Choosing moments to bound the energy of a C₁₃H₁₃ anion with one hexagon in the Hubbard model

The neutral parent is C₁₃H₁₃, with the SMILES [CH2]C(=CC(=C)C=C)c1ccccc1. Its 13 carbons, numbered in that order, have one π orbital each, and the 13 bonds are 1–2–3–4–5, 6–7, 8–9–10–11–12–13, 2–8, 4–6 and 8–13. The Hamiltonian is H = −t Σ hᵢⱼ + U Σ nᵢ↑nᵢ↓, where hᵢⱼ = Σσ (c†ᵢσ cⱼσ + h.c.) hops along a bond. Here t = 1 and U = 2, so energies are in units of t.

E₀ is the lowest energy of this finite lattice model with 14 π electrons. Which of 11 families of constraints raise a lower bound on it most cheaply?

Bounds are rounded outwards (lower ones down, upper ones up), and in the table of candidates, shares between 1.5% and 2% are rounded down. Unless stated otherwise, gaps and percentages come from the printed numbers.

The Hückel levels are ±2.242, ±1.905, ±1.484, ±1, ±0.857, ±0.637 and 0, so 14 free electrons close a shell below a gap of 0.637, at a total of −16.25. With the interaction, the best determinant found, which breaks spin symmetry with |n↑ − n↓| up to 0.56, gives E₀ ≤ −8.6673, and a matrix-product state of bond dimension 200 gives E₀ ≤ −9.5635. Their difference, 0.8962, serves as the correlation energy.

A ground state makes the matrix ⟨A†B⟩ positive semidefinite for A, B in any list of operators, and has ⟨A†(Σnᵢ − 14)⟩ = 0, so the least ⟨H⟩ under these conditions is a lower bound. The first list has 1, cᵢσ, nᵢ, nᵢ↑nᵢ↓, cᵢ↑cᵢ↓, the spins Sᵢ and their adjoints. Averaging over spin rotations and the symmetry (9↔13, 10↔12) leaves 426 unknown moments, and the bound is −14.2519. No state has the optimal moments found. They make atom 6 empty, single and double with probabilities p₀ = 0.000, p₁ = 1.000 and p₂ = 0.000, for which Cauchy–Schwarz limits √(⟨h₄₆⟩² + ⟨h₆₇⟩²) to √(8p₁)(√p₀ + √p₂) = 0.00, yet they have √(0.792² + 1.833²) = 2.00.

At atom 2 the equations of motion are
  [c₂↑, H] = −c₁↑ − c₃↑ − c₈↑ + 2n₂↓c₂↑,
  [n₂↓c₂↑, H] = 2n₂↓c₂↑ − (n₂↓c₁↑ − S⁻₂c₁↓ + c†₁↓c₂↑c₂↓) − (n₂↓c₃↑ − S⁻₂c₃↓ + c†₃↓c₂↑c₂↓) − (n₂↓c₈↑ − S⁻₂c₈↓ + c†₈↓c₂↑c₂↓).
They suggest some of these 11 candidates, each taken together with adjoints, spin-rotated images and i ↔ j:
- Hubbard operators: nᵢ↓cᵢ↑ on the 13 atoms
- bond hops: c†ᵢσ cⱼσ′ on the 13 bonds
- bond pairs: cᵢσ cⱼσ′ on the 13 bonds
- spin-dressed electrons: Sᶻᵢcⱼ↑ + S⁻ᵢcⱼ↓ on the 13 bonds
- charge-dressed electrons: nᵢcⱼ↑ on the 13 bonds
- exchange operators: Sᵢ·Sⱼ on the 13 bonds
- distant spin dressings: Sᶻᵢcₖ↑ + S⁻ᵢcₖ↓ on the 16 pairs i, k two bonds apart
- distant hops: c†ᵢσ cₖσ′ on the 16 pairs i, k two bonds apart
- two-site density matrices: ρ ⪰ 0 on the 13 bonds
- three-site density matrices: ρ ⪰ 0 on the 16 connected triples
- stationarity conditions: ⟨[H, A†B]⟩ = 0, true of any eigenstate, for A and B of the form cᵢ↑ or nᵢ↓cᵢ↑

Each round tries every candidate left. The table gives the share of the remaining gap that it closes, and in brackets the moments that it adds. Of those that close at least 2% and a third of the round's largest share, the best per added moment is kept. A row ends when its family is kept, and too large means over 3500 moments. We stop after six rounds. Figures for sets whose bounds aren't printed use unrounded values.

candidate | round 1 | round 2 | round 3 | round 4 | round 5 | round 6
Hubbard operators | 86% (172) | 79% (142)
bond hops | 78% (499) | 66% (479) | 6% (479) | 2% (442) | 1% (394) | 5% (344)
bond pairs | 38% (218) | 22% (198) | 0% (198) | 0.2% (185) | 0.1% (185) | 6% (148)
spin-dressed electrons | 0% (412) | 46% (382) | 58% (574)
charge-dressed electrons | 50% (412) | 29% (382) | 19% (574) | 11% (885) | too large | too large
exchange operators | 0% (243) | 0% (243) | 0% (243) | 0% (243) | 0.1% (219) | 0% (182)
distant spin dressings | 0% (550) | 11% (550) | 35% (724) | 42% (1132)
distant hops | 0% (657) | 8% (657) | 0% (633) | 0.5% (583) | 0.1% (532) | <0.1% (519)
two-site density matrices | 36% (30)
three-site density matrices | 72% (899) | 55% (869) | 34% (832) | 23% (697) | 17% (649)
stationarity conditions | 0% (226) | 1% (216) | 5% (163) | 1.6% (163) | 2% (163) | 6% (135)

round | added | moments | largest block | seconds for the kept set | E₀ ≥ | gap/correlation energy
1 | two-site density matrices | 456 | 22 | 0.4 | −12.5434 | 333%
2 | Hubbard operators | 598 | 22 | 0.6 | −10.1990 | 71%
3 | spin-dressed electrons | 1172 | 42 | 1.8 | −9.8319 | 30%
4 | distant spin dressings | 2304 | 66 | 8.9 | −9.7199 | 17%
5 | three-site density matrices | 2953 | 66 | 19 | −9.6928 | 14%
6 | stationarity conditions | 3088 | 66 | 23 | −9.6853 | 14%

The spin-dressed electrons work together with the two-site density matrices: they raise the bound by under 0.001 in round 1, but by 1.359 in round 2. Once the Hubbard operators are in, the gain from bond hops falls from 1.980 to 0.038. Leaving one family out of the final set multiplies its gap by 1.00 (two-site density matrices), 3.3 (Hubbard operators), 2.2 (spin-dressed electrons), 1.57 (distant spin dressings), 1.26 (three-site density matrices) and 1.06 (stationarity conditions).

Here are some uncertified moments of the optima found, beside the symmetry-averaged trial state's. Spin correlations are left out where the energy needn't fix them yet.

moment | round 1 | round 2 | round 6 | trial state
⟨n₁⟩ | 1.265 | 1.101 | 1.178 | 1.217
⟨n₂⟩ | 1.092 | 1.089 | 1.101 | 1.098
⟨n₃⟩ | 1.196 | 1.133 | 1.244 | 1.270
⟨n₄⟩ | 1.101 | 1.091 | 1.099 | 1.095
⟨n₅⟩ | 1.303 | 1.094 | 1.186 | 1.210
⟨n₆⟩ | 0.995 | 1.033 | 1.019 | 1.013
⟨n₇⟩ | 1.006 | 1.044 | 1.045 | 1.039
⟨n₁↑n₁↓⟩ | 0.293 | 0.152 | 0.237 | 0.281
⟨n₂↑n₂↓⟩ | 0.165 | 0.231 | 0.246 | 0.251
⟨n₃↑n₃↓⟩ | 0.211 | 0.197 | 0.319 | 0.352
⟨n₄↑n₄↓⟩ | 0.150 | 0.234 | 0.246 | 0.249
⟨n₅↑n₅↓⟩ | 0.323 | 0.143 | 0.246 | 0.276
⟨n₆↑n₆↓⟩ | 0.094 | 0.173 | 0.174 | 0.171
⟨n₇↑n₇↓⟩ | 0.099 | 0.147 | 0.166 | 0.166
⟨h₁₂⟩ | 1.259 | 1.306 | 1.290 | 1.325
⟨h₂₃⟩ | 1.165 | 1.051 | 1.042 | 1.057
⟨h₂₈⟩ | 0.889 | 0.777 | 0.764 | 0.723
⟨h₃₄⟩ | 1.074 | 1.024 | 1.039 | 1.048
⟨h₄₅⟩ | 1.123 | 1.280 | 1.292 | 1.319
⟨h₄₆⟩ | 1.186 | 0.872 | 0.786 | 0.760
⟨h₆₇⟩ | 1.579 | 1.581 | 1.642 | 1.662
⟨S₁·S₂⟩ | – | – | −0.261 | −0.260
⟨S₂·S₃⟩ | – | – | −0.138 | −0.137
⟨S₂·S₈⟩ | – | – | −0.081 | −0.068
⟨S₃·S₄⟩ | – | – | −0.138 | −0.136
⟨S₄·S₅⟩ | – | – | −0.258 | −0.260
⟨S₄·S₆⟩ | – | – | −0.093 | −0.080

With the multipliers checked in interval arithmetic, the families kept give −9.6853 ≤ E₀ ≤ −9.5635. For other values of U, here is the bracket with the first list and Hubbard operators, and the share of it that one more family closes.

U | 1 | 4 | 8 | 16
E₀ ≤ | −12.667 | −4.616 | 2.152 | 11.895
E₀ ≥ | −12.866 | −6.047 | 0.143 | 9.777
bond hops | 5% | 3% | 1% | 1%
bond pairs | 0% | 0% | 0% | 0%
spin-dressed electrons | 60% | 48% | 44% | 48%
charge-dressed electrons | 35% | 13% | 15% | 31%
exchange operators | 0% | 0% | 0% | 0%
distant spin dressings | 43% | 28% | 28% | 28%
distant hops | 0% | 0% | 0% | 0%
two-site density matrices | 5% | 4% | 22% | 49%
three-site density matrices | 30% | 38% | 52% | 71%
stationarity conditions | 1% | 0.3% | 0.3% | 0.3%